Weighted clusters for the spin-1/2 Heisenberg model on a six-coordinated trigonal net, J = (1, 1, 1)

Spins 1/2 sit on an infinite six-coordinated trigonal net. Its 3D cell has six sites (A1 to A6), and A2(0,−1,0) is A2 shifted by (0,−1,0) cells. Each cell's 18 bonds form three symmetry classes:
class 1, J₁ = 1: A1–A2, A1–A2(0,−1,0), A3–A4, A3–A4(−1,0,0), A5–A6, A5–A6(0,0,−1) (making chains)
class 2, J₂ = 1: A1–A4(−1,−1,1), A1–A5, A2–A3, A2–A6(−1,0,0), A3–A6(0,1,−1), A4–A5 (making chains)
class 3, J₃ = 1: A1–A6(0,−1,0), A1–A6(−1,0,−1), A2–A4(0,0,1), A2–A4(−1,−1,0), A3–A5(0,0,−1), A3–A5(−1,1,0) (making chains)
H = Σ J Sᵢ·Sⱼ counts each bond once, with ħ = 1. Bound the ground-state energy per site, e.

Bounds are rounded outwards (lower ones down, upper ones up), and a tiny safety margin can shift even round values. Unless stated otherwise, gaps and percentages come from the printed numbers.

Let c₁, c₂, c₃ be the means of ⟨S·S⟩ over each class. Then e = c₁ + c₂ + c₃. Adding angular momenta shows 2c₁ + 2c₂ + 2c₃ ≥ −2 on a six-arm star (A1, A2, A5, A2(0,−1,0), A6(0,−1,0), A6(−1,0,−1), A4(−1,−1,1)). Multiplying by 0.5 gives e ≥ −1.0000.

Any state bounds e from above. These repeat a unit along the given cell vectors, perhaps with commuting or disjoint gates on top, so that interval arithmetic can evaluate them on the infinite lattice.
optimized unit | repeated by | e ≤
24 unentangled spins | (1,1,−1) (1,−1,1) (1,−1,−1) | −0.5213
24 spins with 72 commuting gates exp(−iθSᶻSᶻ), one a bond, in local axes | (1,1,−1) (1,−1,1) (1,−1,−1) | −0.6494
one 16-site and one 8-site cluster | (1,1,−1) (1,−1,1) (1,−1,−1) | −0.5891
one 16-site and one 8-site cluster joined by six 4-site gates | (1,1,−1) (1,−1,1) (1,−1,−1) | −0.6260

For Anderson's cluster bound, spread one cell's total couplings, 6 for c₁, 6 for c₂ and 6 for c₃, over the matching terms in a cluster, to make an operator W. Averaged over its symmetry copies, ⟨W⟩ = 6e in the ground state, so e ≥ λ/6 for its lowest eigenvalue λ. The weights can be tuned, and other terms added with weights that cancel over equivalent places, since neither changes that average. These are six of 48 clusters tried with tuned weights, each the best trade-off of bound and simplicity in its size range, except V, picked as a weaker contrast:
I, A1 with five of its six neighbours: A1, A2(0,−1,0), A2, A5, A4(−1,−1,1), A6(−1,0,−1)
II, A1 with its six neighbours and one further site: A1, A2(0,−1,0), A2, A5, A4(−1,−1,1), A6(−1,0,−1), A6(0,−1,0), A4(−1,−1,0)
III, A1 with its six neighbours and four further sites: A1, A2(0,−1,0), A2, A5, A4(−1,−1,1), A6(−1,0,−1), A6(0,−1,0), A3(0,−1,0), A4(−1,−1,0), A5(−1,0,0), A3(−1,−1,0)
IV, A1 with its six neighbours and six further sites: A1, A2(0,−1,0), A2, A5, A4(−1,−1,1), A6(−1,0,−1), A6(0,−1,0), A3(0,−1,0), A4(−1,−1,0), A5(−1,0,0), A6(−1,0,0), A3(−1,−1,0), A2(−1,−1,0)
V, a pentagon with eight of its 20 neighbours: A1, A2, A4(0,0,1), A3(0,0,1), A5, A6, A1(0,1,0), A5(0,0,1), A4(−1,0,1), A3, A4, A2(0,0,1), A4(−1,−1,1)
VI, A1 with its six neighbours and seven further sites: A1, A2(0,−1,0), A2, A5, A4(−1,−1,1), A6(−1,0,−1), A6(0,−1,0), A3(0,−1,0), A4(−1,−1,0), A5(−1,0,0), A6(−1,0,0), A6(0,0,−1), A3(−1,−1,0), A2(−1,−1,0)

The table has certified lower bounds on e, with the number of free weights in brackets. The gap is from a row's best bound to the best trial state's energy, relative to that energy's magnitude, 0.6494.
cluster | sites | bonds by class | equal weights | tuned weights | added pair terms | added four-site terms | gap | seconds
I | 6 | 2+2+1 | −1.0931 | −1.0931 (2) | none free | none free | 68% | <0.1
II | 8 | 2+2+3 | −1.0757 | −1.0001 (4) | −0.8944 (7) | none free | 38% | 0.1
III | 11 | 5+4+4 | −1.0323 | −0.9387 (10) | −0.8111 (27) | not run | 25% | 1
IV | 13 | 6+6+5 | −1.0225 | −0.9057 (14) | −0.7967 (45) | not run | 23% | 8
V | 13 | 7+7+4 | −1.0587 | −0.9547 (15) | −0.9268 (47) | not run | 43% | 3
VI | 14 | 7+7+5 | −1.0397 | −0.8996 (16) | −0.7950 (54) | not run | 22% | 9
On VI, tuned weights close 36% of the gap from −1.0397 and added pair terms 27%. The 11 sites of III beat the 13 of V by 0.1157.

Number the sites of IV from 1 to 13. Each row's terms share its weight evenly.
for | terms | equal weight | mean in a ground state of that W | tuned weight
c₁ | 1–2 | 1 | −0.154 | 1.59
c₁ | 1–3 | 1 | −0.106 | 1.71
c₁ | 6–10 | 1 | −0.426 | 0.92
c₁ | 8–9 | 1 | −0.045 | 0.79
c₁ | 9–12 | 1 | −0.376 | 0.6
c₁ | 10–11 | 1 | −0.444 | 0.39
c₂ | 1–4 | 1 | −0.394 | 1.45
c₂ | 1–5 | 1 | −0.164 | 1.79
c₂ | 2–8 | 1 | −0.661 | 0.68
c₂ | 3–11 | 1 | −0.382 | 0.42
c₂ | 6–12 | 1 | −0.451 | 1.12
c₂ | 12–13 | 1 | −0.202 | 0.54
c₃ | 1–6 | 1.2 | −0.053 | 2.56
c₃ | 1–7 | 1.2 | −0.505 | 1.46
c₃ | 3–9 | 1.2 | −0.520 | 0.75
c₃ | 5–13 | 1.2 | −0.665 | 0.51
c₃ | 8–10 | 1.2 | −0.198 | 0.72
Equal weights let c₃ be −0.665 on 5–13 but −0.053 on the equivalent 1–6. Tuning gives these two terms the weights 0.51 and 2.6, and both means become −0.323 in a mixture of the tuned W's lowest states. For total Sᶻ = 1/2, 3/2, 5/2, 7/2, 9/2, W's lowest levels are −5.4351, −5.4351, −5.3471, −4.7520, −3.5069, and no other sector goes below the least of them. With these rounded weights, interval Cholesky factorization proves W ≥ −5.4352, so e ≥ −0.9059. The table's −0.9057 comes from a separate certificate, with the weights tuned to seven decimals.

That optimum still tells apart operators that the lattice makes equivalent. Added terms equalize the sets (a), (b) and (c) in turn, each the best of up to four tried, using nine of the 31 further free weights.
set | added terms | mean just before its turn | weight
(a) | S·S on 1–8 | 0.048 | −0.061
(a) | S·S on 3–4 | 0.192 | 0.92
(a) | S·S on 3–10 | −0.013 | −0.304
(a) | S·S on 5–11 | −0.189 | −0.195
(a) | S·S on 6–9 | −0.0003 | −0.36
(b) | S·S on 4–6 | 0.202 | 0.755
(b) | S·S on 5–12 | −0.020 | −0.755
(c) | S·S on 1–11 | 0.016 | −0.077
(c) | S·S on 2–5 | 0.198 | 0.573
(c) | S·S on 2–9 | 0.025 | −0.188
(c) | S·S on 4–8 | −0.130 | −0.286
(c) | S·S on 10–12 | 0.097 | −0.022
The 17 earlier weights are now 2.116, 2.571, 0.627, 0.368, 0.15, 0.168, 2.489, 2.278, 0.393, 0.236, 0.565, 0.039, 2.925, 1.966, 0.606, 0.045, 0.458. With this rounding, W ≥ −5.1155, so e ≥ −0.8526, a gain of 0.0533. With unrounded weights, the three steps bring 41%, 34% and 25% of the gain. The table's −0.7967 comes from a separate certificate, with all 45 free weights tuned to seven decimals.

The best lower bound is the table's entry for VI with added pair terms, whose certificate isn't printed. So −0.7950 ≤ e ≤ −0.6494, which is 0.1281 to 0.2737 below the unentangled state's −0.5213. Diagonalizing 18 sites with periods (1,1,−1) (1,0,1) (0,1,1) gives an uncertified −0.5819, which the upper bound rules out for the infinite lattice.
uncertified mean | optimum of cluster VI | best trial state | difference × coefficient in e
c₁ | −0.2532 | −0.1866 | 0.0666
c₂ | −0.2166 | −0.1516 | 0.0650
c₃ | −0.3251 | −0.3112 | 0.0139
The last column adds up to 0.1455, which differs from cluster VI's gap of 0.1456 owing to rounding.

Retuning cluster IV, without added terms, at other values of J₂ gives these bounds, beside its uncertified means:
J₂ | e ≥ | c₁ | c₂ | c₃
0.25 | −0.7312 | −0.29 | −0.12 | −0.41
0.5 | −0.7720 | −0.27 | −0.20 | −0.40
0.75 | −0.8316 | −0.26 | −0.27 | −0.37
1.25 | −0.9913 | −0.26 | −0.36 | −0.28
1.5 | −1.0847 | −0.26 | −0.39 | −0.25
2 | −1.2862 | −0.24 | −0.42 | −0.21
Used as a trial state at another J₂, the original ground state has energy e + (c₂)(J₂ − 1), which can't be below that row's bound. Since e ≤ −0.6494, J₂ = 2 gives c₂ ≥ (−1.2862 + 0.6494)/1 ≥ −0.637 and J₂ = 0.25 gives c₂ ≤ (−0.7312 + 0.6494)/(−0.75) ≤ 0.110.